Handy–Bessis bounds for the potential 1/r³ + 4/r + r² (five dimensions, ℓ = 1)

A particle in five dimensions has H = ½p² + V(r), with V = 1/r³ + 4/r + r² and ħ = m = 1. Its angular momentum is ℓ = 1. Bound the lowest level of this sector, E₀.

Bounds, including derived ones, are rounded outwards (lower ones down, upper ones up). Widths and widening factors come from the printed numbers.

The reduced radial function u obeys −0.5u″ + Uu = Eu, with U = r⁻³ + 3r⁻² + 4r⁻¹ + r², and vanishes at the origin faster than any power. The lowest state has no node, so μₜ = ∫rᵗu dr are the moments of a positive measure. For a test function h, (H − E)h = R with
  R = −0.5h″ + (r² + 4r⁻¹ + 3r⁻² + r⁻³ − E)h.
At E = E₀, ∫Ru dr = 0. Taking h = rᵗ for any integer t gives
  μₜ₊₂ − Eμₜ + 4μₜ₋₁ − 0.5(t + 2)(t − 3)μₜ₋₂ + μₜ₋₃ = 0
With μ₀ = 1, in terms of E, μ₁, μ₋₁, μ₂ and μ₋₂,
  μ₋₃ = E − 4μ₋₁ − μ₂ − 3μ₋₂
  μ₋₄ = −2E − μ₁ + 8μ₋₁ + Eμ₋₁ + 2μ₂ + 2μ₋₂
  μ₃ = −4 + Eμ₁ − 3μ₋₁ − μ₋₂
  μ₋₅ = −1 − 4E + 16μ₋₁ + 4μ₂ + 12μ₋₂ + Eμ₋₂

Their Hankel matrix must be positive, also when weighted by r. Where that fails, some h has R > 0, which the integral above forbids at E₀. At E = 7.2,
  h = 1000r³ − 8000r² + 21000r − 20300 + 9500r⁻¹ − 2000r⁻² + 300r⁻³ + r⁻⁴
  h″ = 6000r − 16000 + 19000r⁻³ − 12000r⁻⁴ + 3600r⁻⁵ + 20r⁻⁶
  R = 1000r⁵ − 8000r⁴ + 13800r³ + 41300r² − 173700r + 213160 − 94300r⁻¹ + 12501r⁻² − 11460r⁻³ + 10692.8r⁻⁴ − 2896r⁻⁵ + 293r⁻⁶ + r⁻⁷
R is positive for r > 0, with minimum 19 at r ≈ 1.69. As h > 0 too, the local energy E + R/h exceeds E, and E₀ > 7.2 (Barta).
The table has the best bounds found as more moments are used, each with an exactly checked h. Diagonalization guides the search for E. The interval's width is relative to the first excitation energy in this sector, E₁ − E₀ ≈ 2.74.

moments | matrix size | E₀ | width | seconds
r⁻⁴ to r² | 4 | ≥ 6.4 | — | 0.02
r⁻⁵ to r³ | 5 | ≥ 6.6 | — | 0.03
r⁻⁶ to r⁴ | 6 | ≥ 6.7 | — | 0.04
r⁻⁷ to r⁵ | 7 | [7.3, 157.7] | 55 | 0.09
r⁻⁸ to r⁶ | 8 | [7.43, 9.8] | 0.86 | 0.06
r⁻⁹ to r⁷ | 9 | [7.43, 8.19] | 0.28 | 0.06
r⁻¹¹ to r⁹ | 11 | [7.78, 8.08] | 0.11 | 0.09
r⁻¹³ to r¹¹ | 13 | [7.850, 7.907] | 0.021 | 0.1
r⁻¹⁵ to r¹³ | 15 | [7.866, 7.8816] | 0.0057 | 0.2
r⁻¹⁷ to r¹⁵ | 17 | [7.8768, 7.8812] | 0.0016 | 0.3
r⁻²¹ to r¹⁹ | 21 | [7.87775, 7.87789] | 5.1×10⁻⁵ | 0.6

With moments from r⁻¹³ to r¹¹: leaving out the matrix weighted by r widens the interval to [7.68, 8.7], by a factor of 18.

Let E* be the lowest level for ℓ = 2. With test functions h,
  R = −0.5h″ + (r² + 4r⁻¹ + 6r⁻² + r⁻³ − E)h
  μₜ₊₂ − Eμₜ + 4μₜ₋₁ − 0.5(t + 3)(t − 4)μₜ₋₂ + μₜ₋₃ = 0
  μ₋₃ = E − 4μ₋₁ − μ₂ − 6μ₋₂
  μ₋₄ = −5E − μ₁ + 20μ₋₁ + Eμ₋₁ + 5μ₂ + 26μ₋₂
  μ₃ = −4 + Eμ₁ − 6μ₋₁ − μ₋₂
At E = 8.2,
  h = 200r³ − 1600r² + 4400r − 4910 + 2700r⁻¹ − 700r⁻² + 100r⁻³ + r⁻⁴
  h″ = 1200r − 3200 + 5400r⁻³ − 4200r⁻⁴ + 1200r⁻⁵ + 20r⁻⁶
  R = 200r⁵ − 1600r⁴ + 2760r³ + 9010r² − 39180r + 49362 − 16880r⁻¹ − 8519r⁻² + 4970r⁻³ + 991.8r⁻⁴ − 696r⁻⁵ + 96r⁻⁶ + r⁻⁷
R is positive for r > 0, with minimum 8.4 at r ≈ 1.90. Also h > 0, so E* > 8.2.
Moments from r⁻²¹ to r¹⁹ put E* in [8.89368, 8.89387], and E* − E₀ in [1.01579, 1.01612].